Two electrons on a ring with a barrier

Two electrons (ħ = m = 1) move in the continuum on a ring of circumference 6, with −3 ≤ x ≤ 3, in the potential v(x) = χ[−0.25, 0.25], where χ is 1 on its interval and 0 elsewhere. They have the softened Coulomb repulsion w(r) = 2/√(r² + 0.25) along the chord r = (6/π)|sin(πΔx/6)|. E is the lowest singlet without flux. What does a flux Φ of half a quantum do?

Bounds, including those on w and one-electron levels, are rounded outwards (lower ones down, upper ones up). Tabulated gaps come from the printed numbers.

The lowest one-electron levels are:
Φ | orbital | free wavenumber | energy to first order in v | certified at least
0 | 1 | 0 | 0 + 0.083 | 0.057
0 | 2, 3 | ±(1/3)π | 0.548 + 0.083 ± 0.080 | 0.551, 0.704
½ | 1, 2 | ±(1/6)π | 0.137 + 0.083 ± 0.082 | 0.137, 0.269
Dropping w gives E ≥ 2 × 0.057 = 0.114, and w ≥ w(6/π) ≥ 1.013 raises that to 1.127.

A preliminary trial state gives E ≤ 1.57. Bazley's inequality w ≥ P[P(w + c)⁻¹P]⁻¹P − c holds for any projection P and shift c > 0. If P keeps the orbital products with energy under the cutoff 1.57 + c, all others stay at or above 1.57, and a finite matrix gives the bound. For the orbitals (1,1) alone, ⟨w⟩ ≈ 1.853 would become 1/0.21261 − 3 ≈ 1.703 at c = 3. The cutoff 4.57 keeps 14 singlets and gives 1.561. The final trial state's main configurations in the first eight orbitals have these uncertified weights.
orbitals | energy | in that matrix's lowest state | in the final trial state
(1,1) | 2 × 0.057 = 0.114 | 0.7957 | 0.7951
(2,2) | 2 × 0.551 = 1.102 | 0.1199 | 0.1202
(3,3) | 2 × 0.704 = 1.408 | 0.0517 | 0.0519
(1,3) | 0.057 + 0.704 = 0.761 | 0.0324 | 0.0325
all others | – | 0.0003 | 0.0003

Rayleigh–Ritz gives upper bounds, and gaps are relative to w's effect, 1.45.
c | cutoff | states | lower | upper | gap | time
3 | 4.57 | 14 | 1.56123 | 1.56165 | 0.029% | 40 ms
10 | 11.57 | 38 | 1.561340 | 1.561379 | 0.0027% | 40 ms
30 | 31.57 | 94 | 1.561350 | 1.561364 | 0.00097% | 60 ms
So 1.561350 ≤ E ≤ 1.561364. Even without w, the enclosures of the orbital energies would leave a gap of 8.4×10⁻⁶. The trial state has ⟨w⟩ ≈ 1.24 and largest natural occupations 1.642, 0.241, 0.117, under 0.001.

The same method encloses the other states.
state | bound without w | main orbitals and weight | lower | upper | minus E
lowest triplet at Φ = 0 | 0.608 | (1,2), 98% | 1.7992132 | 1.7992209 | [0.2378492, 0.2378709]
lowest singlet at Φ = ½ | 0.274 | (1,1), 52% | 1.7601692 | 1.7601755 | [0.1988052, 0.1988255]
lowest triplet at Φ = ½ | 0.406 | (1,2), 99% | 1.605556 | 1.605571 | [0.044192, 0.044221]
The flux raises the ground state by between 0.044192 and 0.044221. The ground state is a singlet at Φ = 0 and a triplet at Φ = ½.

Other repulsions give:
w | ground state at Φ = 0 | at Φ = ½ | shift
0.2/√(r² + 0.25) | singlet [0.29329, 0.29331] | singlet [0.47506, 0.47507] | [0.18175, 0.18178]
0.5/√(r² + 0.25) | singlet [0.54022, 0.54024] | triplet [0.71382, 0.71384] | [0.17358, 0.17362]
1/√(r² + 0.25) | singlet [0.90929, 0.90931] | triplet [1.01490, 1.01493] | [0.10559, 0.10564]
3/√(r² + 0.25) | singlet [2.16357, 2.16360] | triplet [2.18468, 2.18470] | [0.02108, 0.02113]